Weighted clusters for the spin-1/2 XXZ model on the tungsten carbide net, Δ = 0.5

Spins 1/2 sit on the infinite tungsten carbide net (trigonal-prismatic sites). Its 3D cell has two sites (A1, A2), and A2(−1,0,0) is A2 shifted by (−1,0,0) cells. Each cell's six bonds are equivalent, with J = 1: A1–A2, A1–A2(−1,0,0), A1–A2(0,1,0), A1–A2(0,0,1), A1–A2(−1,0,1), A1–A2(0,1,1).
H = Σ J (SˣᵢSˣⱼ + SʸᵢSʸⱼ + Δ SᶻᵢSᶻⱼ) counts each bond once, with Δ = 0.5 and ħ = 1. Bound the ground-state energy per site, e.

Bounds are rounded outwards (lower ones down, upper ones up). Unless stated otherwise, gaps and percentages come from the printed numbers.

Let t be the mean of ⟨SˣSˣ + SʸSʸ⟩ over the bonds and z that of ⟨SᶻSᶻ⟩ over the bonds. Then e = 3t + 1.5 z. One bond splits by its total Sᶻ, with levels −0.625, 0.375, 0.125. Term by term, e ≥ −3 × 0.625 = −1.8750.

Any state bounds e from above. These repeat a unit along the given cell vectors, perhaps with commuting or disjoint gates on top, so that interval arithmetic can evaluate them on the infinite lattice.
optimized unit | repeated by | e ≤
two unentangled spins | (1,0,0) (0,1,0) (0,0,1) | −0.75 + 10⁻⁶
two spins with 6 commuting gates exp(−iθSᶻSᶻ), one a bond, in local axes | (1,0,0) (0,1,0) (0,0,1) | −0.8292
one 16-site cluster | (2,2,0) (1,−1,0) (0,1,2) | −0.7960
one 16-site cluster joined by four 4-site gates | (2,2,0) (1,−1,0) (0,1,2) | −0.8182

For Anderson's cluster bound, spread one cell's total couplings, 6 for t and 3 for z, over the matching terms in a cluster, to make an operator W. Averaged over its symmetry copies, ⟨W⟩ = 2e in the ground state, so e ≥ λ/2 for its lowest eigenvalue λ. The weights can be tuned, and other terms added with weights that cancel over equivalent places, since neither changes that average. These are six of 48 clusters tried with tuned weights, each the best trade-off of bound and simplicity in its size range, except V, picked as a weaker contrast:
I, A1 with four of its six neighbours: A1, A2(−1,0,0), A2(0,1,0), A2(−1,0,1), A2(0,1,1)
II, A1 with its six neighbours: A1, A2, A2(−1,0,0), A2(0,1,0), A2(0,0,1), A2(−1,0,1), A2(0,1,1)
III, A1 with its six neighbours and two further sites: A1, A2, A2(−1,0,0), A2(0,1,0), A2(0,0,1), A2(−1,0,1), A2(0,1,1), A1(0,0,1), A1(0,0,−1)
IV, a bond with eight of its ten neighbours and one further site: A1, A2, A1(0,0,−1), A2(−1,0,0), A2(0,1,0), A2(0,0,1), A1(1,0,0), A1(0,−1,0), A1(0,0,1), A2(−1,0,1), A2(0,1,1)
V, a square with five of its 15 neighbours and three further sites: A1, A2, A1(1,0,0), A2(0,0,1), A1(0,−1,0), A2(0,1,0), A2(1,1,0), A2(0,1,1), A2(1,1,1), A1(1,1,0), A1(0,1,0), A1(2,1,0)
VI, A1 with its six neighbours and seven further sites: A1, A2, A2(−1,0,0), A2(0,1,0), A2(0,0,1), A2(−1,0,1), A2(0,1,1), A1(0,0,−1), A1(1,1,0), A1(−1,−1,0), A1(−1,0,0), A1(0,1,0), A1(1,0,0), A1(0,−1,0)

The table has certified lower bounds on e, with the number of free weights in brackets. The gap is from a row's best bound to the best trial state's energy, relative to that energy's magnitude, 0.8292.
cluster | sites | bonds | equal weights | tuned weights | added pair terms | added four-site terms | gap | seconds
I | 5 | 4 | −1.0171 | none free | none free | none free | 23% | <0.1
II | 7 | 6 | −0.9308 | none free | none free | none free | 12% | <0.1
III | 9 | 12 | −0.9812 | −0.9223 (2) | −0.9099 (4) | −0.9098 (11) | 9.7% | 0.6
IV | 11 | 16 | −0.9718 | −0.9084 (8) | −0.8921 (24) | not run | 7.6% | 1
V | 12 | 18 | −1.0022 | −0.9591 (2) | −0.9517 (6) | −0.9493 (28) | 14% | 3
VI | 14 | 21 | −0.9801 | −0.8989 (8) | −0.8802 (24) | not run | 6.2% | 13
On VI, tuned weights close 54% of the gap from −0.9801 and added pair terms 12%. The 11 sites of IV beat the 12 of V by 0.0572.

Number the sites of VI from 1 to 14. Each row's terms share its weight evenly.
for | terms | equal weight | mean in a ground state of that W | tuned weight
t | 1–2, 1–3, 1–4 | 6/7 | −0.241 | 3.5
t | 1–5, 1–6, 1–7 | 6/7 | −0.232 | 1.8
t | 2–8, 3–8, 4–8 | 6/7 | −0.267 | 0.1
t | 2–13, 2–14, 3–10, 3–11, 4–9, 4–12 | 12/7 | −0.304 | 0.9
t | 5–13, 5–14, 6–10, 6–11, 7–9, 7–12 | 12/7 | −0.331 | −0.3
z | 1–2, 1–3, 1–4 | 3/7 | −0.045 | −0.1
z | 1–5, 1–6, 1–7 | 3/7 | −0.048 | 1.4
z | 2–8, 3–8, 4–8 | 3/7 | −0.062 | 0.7
z | 2–13, 2–14, 3–10, 3–11, 4–9, 4–12 | 6/7 | −0.089 | 0.3
z | 5–13, 5–14, 6–10, 6–11, 7–9, 7–12 | 6/7 | −0.111 | 0.7
Equal weights let t be −0.331 on 5–13 but −0.232 on the equivalent 1–5. Tuning gives these two terms the weights −0.050 and 0.60, and both means become −0.275 in a mixture of the tuned W's lowest states. For total Sᶻ = 0, 1, 2, 3, 4, W's lowest levels are −1.7981, −1.7977, −1.7861, −1.7157, −1.5597, and no other sector goes below the least of them. With these rounded weights, interval Cholesky factorization proves W ≥ −1.7982, so e ≥ −0.8991. The table's −0.8989 comes from a separate certificate, with the weights tuned to seven decimals.

That optimum still tells apart operators that the lattice makes equivalent. Added terms equalize the sets (a), (b) and (c) in turn, each the best of up to four tried, using nine of the 16 further free weights.
set | added terms | mean just before its turn | weight
(a) | SˣSˣ + SʸSʸ on 1–9, 1–10, 1–11, 1–12, 1–13, 1–14 | 0.218 | −2.315
(a) | SˣSˣ + SʸSʸ on 2–3, 2–4, 3–4 | 0.247 | 1.037
(a) | SˣSˣ + SʸSʸ on 5–6, 5–7, 6–7 | 0.251 | 0.947
(a) | SˣSˣ + SʸSʸ on 9–12, 10–11, 13–14 | 0.250 | 0.324
(a) | SˣSˣ + SʸSʸ on 9–13, 10–14, 11–12 | 0.258 | 0.007
(b) | Sᶻ₁Sᶻ₉, Sᶻ₁Sᶻ₁₂, Sᶻ₁Sᶻ₁₃, Sᶻ₁Sᶻ₁₀, Sᶻ₁Sᶻ₁₁, Sᶻ₁Sᶻ₁₄ | 0.003 | −1.594
(b) | Sᶻ₂Sᶻ₄, Sᶻ₂Sᶻ₃, Sᶻ₃Sᶻ₄ | 0.011 | 0.568
(b) | Sᶻ₅Sᶻ₇, Sᶻ₅Sᶻ₆, Sᶻ₆Sᶻ₇ | 0.014 | 0.701
(b) | Sᶻ₁₀Sᶻ₁₁, Sᶻ₉Sᶻ₁₂, Sᶻ₁₃Sᶻ₁₄ | 0.014 | 0.321
(b) | Sᶻ₁₀Sᶻ₁₄, Sᶻ₁₁Sᶻ₁₂, Sᶻ₉Sᶻ₁₃ | 0.010 | 0.004
(c) | Sᶻ₂Sᶻ₇, Sᶻ₃Sᶻ₅, Sᶻ₃Sᶻ₇, Sᶻ₄Sᶻ₅, Sᶻ₂Sᶻ₆, Sᶻ₄Sᶻ₆ | −0.022 | −0.138
(c) | Sᶻ₈Sᶻ₉, Sᶻ₈Sᶻ₁₂, Sᶻ₈Sᶻ₁₃, Sᶻ₈Sᶻ₁₀, Sᶻ₈Sᶻ₁₁, Sᶻ₈Sᶻ₁₄ | −0.011 | 0.138
The ten earlier weights are now 4.088, 2.698, 0, −0.708, −0.078, 0.021, 1.383, 0.378, 1.041, 0.177. With this rounding, W ≥ −1.7669, so e ≥ −0.8835, a gain of 0.0156. With unrounded weights, the three steps bring 64%, 33% and 3% of the gain. The table's −0.8802 comes from a separate certificate, with all 24 free weights tuned to seven decimals.

The best lower bound is the table's entry for VI with added pair terms, whose certificate isn't printed. So −0.8802 ≤ e ≤ −0.8292, which is 0.0792 to 0.1302 below the unentangled state's −0.75. Quantum Monte Carlo on 1024 sites at temperature 1/40 gives an uncertified −0.8377 ± 0.0003, 83% of the way from the lower bound to the upper.
uncertified mean | optimum of cluster VI | best trial state | difference × coefficient in e
t | −0.2715 | −0.2598 | 0.0351
z | −0.0438 | −0.0331 | 0.0161
The last column adds up to 0.0512, which differs from cluster VI's gap of 0.0510 owing to rounding.

Retuning cluster IV, without added terms, at other values of Δ gives these bounds, beside its uncertified means:
Δ | e ≥ | t | z
−0.1 | −0.8311 | −0.28 | −0.04
0.1 | −0.8544 | −0.28 | −0.04
0.3 | −0.8801 | −0.28 | −0.04
0.7 | −0.9402 | −0.27 | −0.06
0.9 | −0.9769 | −0.26 | −0.07
1.3 | −1.1482 | −0.13 | −0.19
Used as a trial state at another Δ, the original ground state has energy e + (3z)(Δ − 0.5), which can't be below that row's bound. Since e ≤ −0.8292, Δ = 0.9 gives z ≥ (−0.9769 + 0.8292)/1.2 ≥ −0.124 and Δ = −0.1 gives z ≤ (−0.8311 + 0.8292)/(−1.8) ≤ 0.002.